How a Zeeman field on H polarizes the rest of CH₂Cl⁻

CH₂Cl⁻ has the mirror plane yz, with z pointing from C to Cl and the CH₂ bisector tilted by ω from −z towards +y. It has C–H = 1.13 Å, C–Cl = 2.00 Å, ∠HCH = 99° and ω = 80°. Ĥ is the Coulomb Hamiltonian of 14 electrons (12 more are frozen) in 10 orbitals: 6a′² 7a′² 2a″² 8a′² 9a′² 3a″² 10a′² of Hartree–Fock (RHF) in aug-cc-pVDZ, and the 3 virtual combinations closest to the STO-3G space. Its rounded integrals define a finite-basis problem, not the continuum one. Energies are in Eh, with totals counted from E(RHF) = −498.473 Eh. The Fock levels are 6a′ −0.839 (86% on Cl), 7a′ −0.624 (49% on C), 2a″ −0.317, 8a′ −0.263 (66% on Cl), 9a′ −0.226 (88% on Cl), 3a″ −0.198 (84% on Cl), 10a′ −0.103 (75% on C), 11a′ 0.516 (76% on C), 4a″ 0.820 (52% on C) and 12a′ 0.869. Percentages are uncertified weights of orbitals on sets of like atoms and, below, of vectors in excitations i → a of the RHF determinant (only the largest are listed).

ψ is the lowest of 2528 ¹A′ states (in Cs), with energy E₀. Let O_b be the valence spin S_z on atom b, in Löwdin-orthogonalized projections of the valence STO-3G functions. Adding −εO_a to Ĥ, where a is one of the H atoms, changes ⟨O_b⟩ by εR_b to first order. Bound R_b, first when b is Cl. Bounds are rounded outwards. Widths are taken from the printed bounds; other table entries, intermediate steps and diagnostics use unrounded values.

As an exception, the self-response's ratio to the uncoupled one comes from the printed numbers. Its range is rounded outwards.

R_b = 2⟨f|K⁻¹|g⟩, where K = Ĥ − E₀, and f and g are O_aψ and O_bψ, both triplets. An untimed diagonalization, then verified, supplies ψ and the gap in K ⪰ Δ for each symmetry in which f has a part:
symmetry | states | lowest state | Δ | f consists of | ‖f‖ | ‖g‖ | ⟨f, g⟩
³A′ | 3444 | 92% 10a′ → 11a′ | 0.180 | 40% 2a″ → 4a″ and 31% 7a′ → 12a′ | 0.2754 | 0.3374 | 0.0021
³A″ | 3486 | 85% 3a″ → 11a′ | 0.338 | 41% 2a″ → 12a′ and 31% 7a′ → 4a″ | 0.269 | 0 | 0

For any x and y, with residuals r = f − Kx and s = g − Ky, J = ⟨f, y⟩ + ⟨x, s⟩ is off by ⟨r|K⁻¹|s⟩. As ‖2K⁻¹ − 1/Δ‖ ≤ 1/Δ, R_b lies in 2J + (⟨r, s⟩ ± ‖r‖‖s‖)/Δ, summed over symmetries (Barnsley–Robinson). With x = y = 0 this is (0.002056 ± 0.2754×0.3374)/0.180 ≈ [−0.51, 0.53]. Taking x = f/ω, with f's mean excitation energy ω = 0.626 and 0.657, and y likewise, gives 0.0155 + (−8.466×10⁻⁶ ± 0.07575×0.1500)/0.180 ≈ [−0.05, 0.08]. Later rows make J stationary in larger spaces: the span of O_cψ over all atoms c, or excitations of the determinant. Widths are relative to the uncertified R_b = 0.0173.
x and y | dimension | ms | 2J | centre shift | ± | R_b | relative width | R_a
x = y = 0 | 0 | 81 | 0 | 0.011 | 0.516 | [−0.51, 0.53] | 6010% | [0.00, 1.28]
x ∝ f, y ∝ g | 2 | 140 | 0.015 | −5×10⁻⁵ | 0.063 | [−0.05, 0.08] | 751% | [0.462, 0.552]
span of all O_cψ | 3 | 110 | 0.015 | 0.003 | 0.063 | [−0.05, 0.09] | 809% | [0.462, 0.552]
singles | 21 | 310 | 0.013 | 0.021 | 0.233 | [−0.20, 0.27] | 2720% | [0.44, 0.80]
up to doubles | 294 | 410 | 0.013 | 0.024 | 0.203 | [−0.17, 0.24] | 2370% | [0.44, 0.79]
up to triples | 1617 | 360 | 0.0172 | 0.001 | 0.009 | [0.009, 0.028] | 110% | [0.484, 0.496]
up to quadruples | 4200 | 920 | 0.0172 | 0.00075 | 0.00356 | [0.0143, 0.0216] | 42% | [0.4847, 0.4903]
up to quintuples | 6342 | 2500 | 0.0172736 | −0.000001 | 0.0000039 | [0.017268, 0.017277] | 0.052% | [0.485112, 0.485118]

Pooling the symmetries, with one gap and total norms, would make the doubles' interval 1.3 times as wide. The 3 vectors made from the correlated ψ give an interval 2.9 times narrower than the 294 excitations of the determinant.

For all atoms, beside the uncertified sum over uncoupled RHF orbitals:
b | bonds from H | ⟨f, g⟩ | uncoupled | x ∝ f, y ∝ g | span of all O_cψ | up to quintuples | first of all the trial spaces to fix the sign
H | 0 | 0.1482 | 0.203 | [0.462, 0.552] | [0.462, 0.552] | [0.485112, 0.485118] | x ∝ f, y ∝ g
C | 1 | −0.1537 | −0.202 | [−0.68, −0.47] | [−0.66, −0.47] | [−0.527049, −0.527040] | x ∝ f, y ∝ g
Cl | 2 | 0.0021 | −0.002 | [−0.05, 0.08] | [−0.05, 0.09] | [0.017268, 0.017277] | up to triples
H | 2 | 0.0035 | 0.0004 | [−0.004, 0.086] | [−0.004, 0.086] | [0.024654, 0.024659] | up to triples

The signs provably alternate with the number of bonds. The uncoupled estimate has the wrong sign at Cl. By the best bounds on R_a, the self-response is 2.38 to 2.39 times the uncoupled one.